The ground-state spin of Mn₈ as an 8-site fragment of the triangular lattice

Sites 1, 2, 4, 5, 7, 8 are Mn³⁺ (s = 2); sites 3, 6 are Mn²⁺ (s = 5/2). H = Σ J Sᵢ·Sⱼ over 9 bonds (model values, cm⁻¹):
J = 20 on 1–2, 1–5, 2–5, 4–7, 4–8, 7–8
J = 6 on 2–3, 3–6, 6–7
Without diagonalizing, which total spin from 0 to 17 has the least energy E(S)? M is the total Sᶻ.

Bounds are rounded outwards (lower ones down, upper ones up). Differences and the percentage come from the printed bounds.

Lieb–Mattis fails on the loop 1–2–5–1, with its 3 antiferromagnetic bonds. A best collinear state turns 2, 4, 6 down and frustrates 1–5, 7–8, for an energy −577.5 + 2×160 = −257.5 and |M| = 4. Others tie with it at |M| = 0.

S(A) sums the spins on the sites A, and a ⊗ b → c gives the sizes of two spins and of their sum. In a coupled state Sᵢ acts as gᵢS(A) (projection theorem), with g = 1 at first. Joining A to B adds the energy K times the product S(A)·S(B), where K = Σ J gᵢgⱼ over the bonds between them:
  S₄ with S₈, 2 ⊗ 2 → 1: product (2 − 6 − 6)/2 = −5, K = 20, energy −100; g scales by 1/2 and 1/2.
  S(4,8) with S₇, 1 ⊗ 2 → 1: product (2 − 2 − 6)/2 = −3, K = 2×20×(1/2) = 20, energy −60; g scales by (2 − 3)/2 = −1/2 and 3/2.
  S(4,7,8) with S₆, 1 ⊗ 5/2 → 3/2: product (3.75 − 2 − 8.75)/2 = −3.5, K = 6×(3/2) = 9, energy −31.5; g scales by (2 − 3.5)/3.75 = −2/5 and 7/5.
  S₁ with S₅, 2 ⊗ 2 → 2: product (6 − 6 − 6)/2 = −3, K = 20, energy −60; g scales by 1/2 and 1/2.
  S₃ with S(4,6,7,8), 5/2 ⊗ 3/2 → 1: product (2 − 8.75 − 3.75)/2 = −5.25, K = 6×(7/5) = 8.4, energy −44.1; g scales by (8.75 − 5.25)/2 = 7/4 and −3/4.
  S(1,5) with S(3,4,6,7,8), 2 ⊗ 1 → 3: product (12 − 6 − 2)/2 = 2, K = 0, energy 0; g scales by (6 + 2)/12 = 2/3 and 1/3.
  S(1,3…8) with S₂, 3 ⊗ 2 → 1: product (2 − 12 − 6)/2 = −8, K = 2×20×(1/3) + 6×(7/12) = 101/6, energy −404/3.
So min E ≤ −100 − 2×60 − 31.5 − 44.1 − 404/3 = −6454/15, with S = 1. A matrix-product state certifies E(0) ≤ −447.92. Any sector with a lower bound above that is out.

Split H − 20M into solvable pieces, whose minima add up to a lower bound. M′ is a piece's own M:
  6 S₂·S₃ is least at 2 ⊗ 5/2 → 1/2: 6×(−7) = −42; likewise S₆·S₇
  6 S₃·S₆ − 20M′ is least at 5/2 ⊗ 5/2 → 3: 6×(−2.75) − 20×3 = −76.5
  10 S(1,2,5)² − 20M′ is least at spin 0: 10×0 − 20×0 = 0; likewise S(4,7,8)²
The pieces' fields total 20 on every site. Subtract the squares' s(s+1) terms, 360. The sum is −2×42 − 76.5 − 360 = −520.5, so at M = S, E(S) ≥ −520.5 + 20S. That reaches −447.92 at S ≈ 3.63, and excludes S ≥ 4.

A moment bound minimizes ⟨H⟩ requiring only ⟨O†O⟩ ≥ 0 for spin polynomials O of a given degree (at degree 3, scalars and vectors on connected sites), and that S² acts as S(S+1) in the moments used. Optimality adds two facts about a sector's lowest state: ⟨[H, Sᵢ·Sⱼ×Sₖ]⟩ = 0, and ⟨[O, [H, O]]⟩ ≥ 0 for O = Σ c Sᵢ·Sⱼ. Certified bounds on E(S) (costs are for S = 0), with a dash where one wasn't run:
S | multiplets | degree 1 (10 moments, <0.1 s) ≥ | degree 2 (109, <0.1 s) ≥ | + optimality (109, 0.1 s) ≥ | + degree 3 (251, 0.1 s) ≥ | trial ≤
0 | 1325 | −499.45 | −450.69 | −450.54 | −449.11 | −447.92
1 | 3785 | −495.70 | −446.69 | −446.45 | −444.68 | −443.96
2 | 5720 | −488.20 | −438.37 | – | – | –
3 | 6910 | −476.95 | −425.82 | – | – | –
The spins not listed are already excluded.

Degree 1 removes none; degree 2 removes S = 1, 2 and 3. E(0) is enclosed to 1.19 cm⁻¹ (0.27% of 447.92). So the ground state has S = 0. The lowest level of another spin lies between −444.68 + 447.92 = 3.24 and −443.96 + 449.11 = 5.15 cm⁻¹ higher.

Uncertified, symmetrized ⟨Sᵢ·Sⱼ⟩ at S = 0 in the last relaxation (trial state in brackets), for one bond of each symmetry class: −2.57 (−2.80) on 1–2, −3.48 (−3.00) on 1–5, −4.73 (−4.61) on 2–3, −8.02 (−8.05) on 3–6.